Moment bounds for a dimer of e_g ions with four electrons

The cluster has four orbitals and four electrons, with model parameters in eV:
- ions A and B: orbitals z² and x²−y² at ε = 0, with z² raised by 0.3; U = 1.5, J = 0.3
Each atom has Σ εᵢnᵢ + U Σ nᵢ↑nᵢ↓, plus Kanamori's (U − 5J/2)nᵢnⱼ − 2J Sᵢ·Sⱼ + J(c†ᵢ↑c†ᵢ↓cⱼ↓cⱼ↑ + h.c.) for each pair of its orbitals. The hopping −t Σσ (c†ᵢσ cⱼσ + h.c.) has t = 0.6 for A(z²)–B(z²); t = 0.15 for A(x²−y²)–B(x²−y²).

E(S) is this finite model's lowest energy with total spin S, measured from 1.8 eV, the rounded minimum without hopping. Do high-degree operators on single atoms or bilinears between atoms give the better lower bound?

Bounds are rounded outwards (lower ones down, upper ones up, after a tiny safety margin that can shift even round values). Gaps and percentages come from the printed numbers, and those marked ≤ are rounded up.

Writing n(s) for n electrons with spin s, the interacting atoms have these lowest energies at and near their fillings:
- A and B: 1(1/2) at 0; 2(0) at 1.376; 2(1) at 0.9; 3(1/2) at 3.3

Without hopping, a lowest state has 2(1) on A and 2(1) on B, at 0.9 + 0.9. With it, numerical eigenvectors give E(0) ≤ −0.56752, E(1) ≤ −0.46146 and E(2) ≤ 0.0001. For certified lower bounds we minimize ⟨H⟩ over symmetric moments that make ⟨X†Y⟩ positive semidefinite for X and Y in one list for the whole cluster, in a state annihilated by Σnᵢ − 4, by the total Sᶻ − S and S⁺, and by operators that lead to an impossible sector. The list always has 1, c, c† and the bilinears within each atom.

One route adds the bilinears between atoms, which gives the D, Q and G conditions. The other makes each interacting atom's density matrix positive, and adds the spin-½ parts of its cubic operators c†cc and quintic ones c†c†ccc, with adjoints, in which just one orbital, a hopping one, appears an odd number of times. For example, with A's orbitals numbered in order, the commutator of c₁↑ with that atom's energy is 0.3c₁↑ + 1.5n₁↓c₁↑ + 0.6n₂↑c₁↑ + 0.9n₂↓c₁↑ − 0.3S⁻₂c₁↓ + 0.3c†₁↓c₂↓c₂↑. Spin dressing adds Sᶻc↑ + S⁻c↓, with an ion's spin and another atom's hopping electron.

constraints | moments for each S | seconds | E(0) ≥ | E(1) ≥ | gap/|E(0)|
atomic density matrices | 27, 51 | 0.1 | −1.501 | −0.991 | 164%
those + cubic | 55, 107 | 0.2 | −0.5814 | −0.4719 | 2.4%
those + cubic + quintic | 115, 227 | 0.5 | −0.5686 | −0.4673 | 0.19%
DQG | 32, 66 | 0.1 | −0.5916 | −0.46147 | 4.2%
DQG + atomic density matrices | 35, 71 | 0.2 | −0.5916 | −0.46147 | 4.2%
both routes | 115, 231 | 0.3 | −0.56757 | −0.46147 | ≤0.01%
both + spin dressing | 125, 257 | 0.3 | −0.56755 | −0.46147 | ≤0.01%

For the singlet, which hopping takes down to −0.568 eV, DQG leaves 22 times the gap that the atomic route does. The trial states put the triplet 106.06 meV above the singlet, and the table proves at least 106.05 meV. These are some uncertified optimal moments for S = 0, each rounded on its own, where a hop is Σσ (c†c + h.c.).

mean of | first row | with cubic | DQG | last row | trial state, symmetrized
electrons in A(z²) | 1.000 | 0.997 | 1.000 | 1.000 | 1.000
electrons in A(x²−y²) | 1.000 | 1.003 | 1.000 | 1.000 | 1.000
spin squared on A | 2.000 | 1.648 | 1.673 | 1.657 | 1.657
hop A(z²)–B(z²) | 2.000 | 1.487 | 1.502 | 1.502 | 1.502
hop A(x²−y²)–B(x²−y²) | 2.000 | 0.791 | 0.667 | 0.697 | 0.696
spin product of A and B | −2.000 | −1.648 | −1.673 | −1.657 | −1.657

Scaling every hopping changes the comparison as follows.

S | factor | E(S) ≤ | with cubic | gap | DQG | gap
0 | 0.25 | −0.0395 | −0.0421 | 6.6% | −0.0448 | 13%
0 | 0.5 | −0.1550 | −0.1627 | 5.0% | −0.1706 | 10%
0 | 2 | −1.7564 | −1.7703 | 0.79% | −1.7698 | 0.76%
0 | 4 | −4.5292 | −4.5344 | 0.11% | −4.5386 | 0.21%
1 | 0.25 | −0.027056 | −0.02787 | 3.0% | −0.027057 | ≤0.01%
1 | 0.5 | −0.11269 | −0.1168 | 3.6% | −0.11270 | ≤0.01%
1 | 2 | −1.49915 | −1.5082 | 0.60% | −1.49916 | ≤0.01%
1 | 4 | −3.82169 | −3.8270 | 0.14% | −3.82170 | ≤0.01%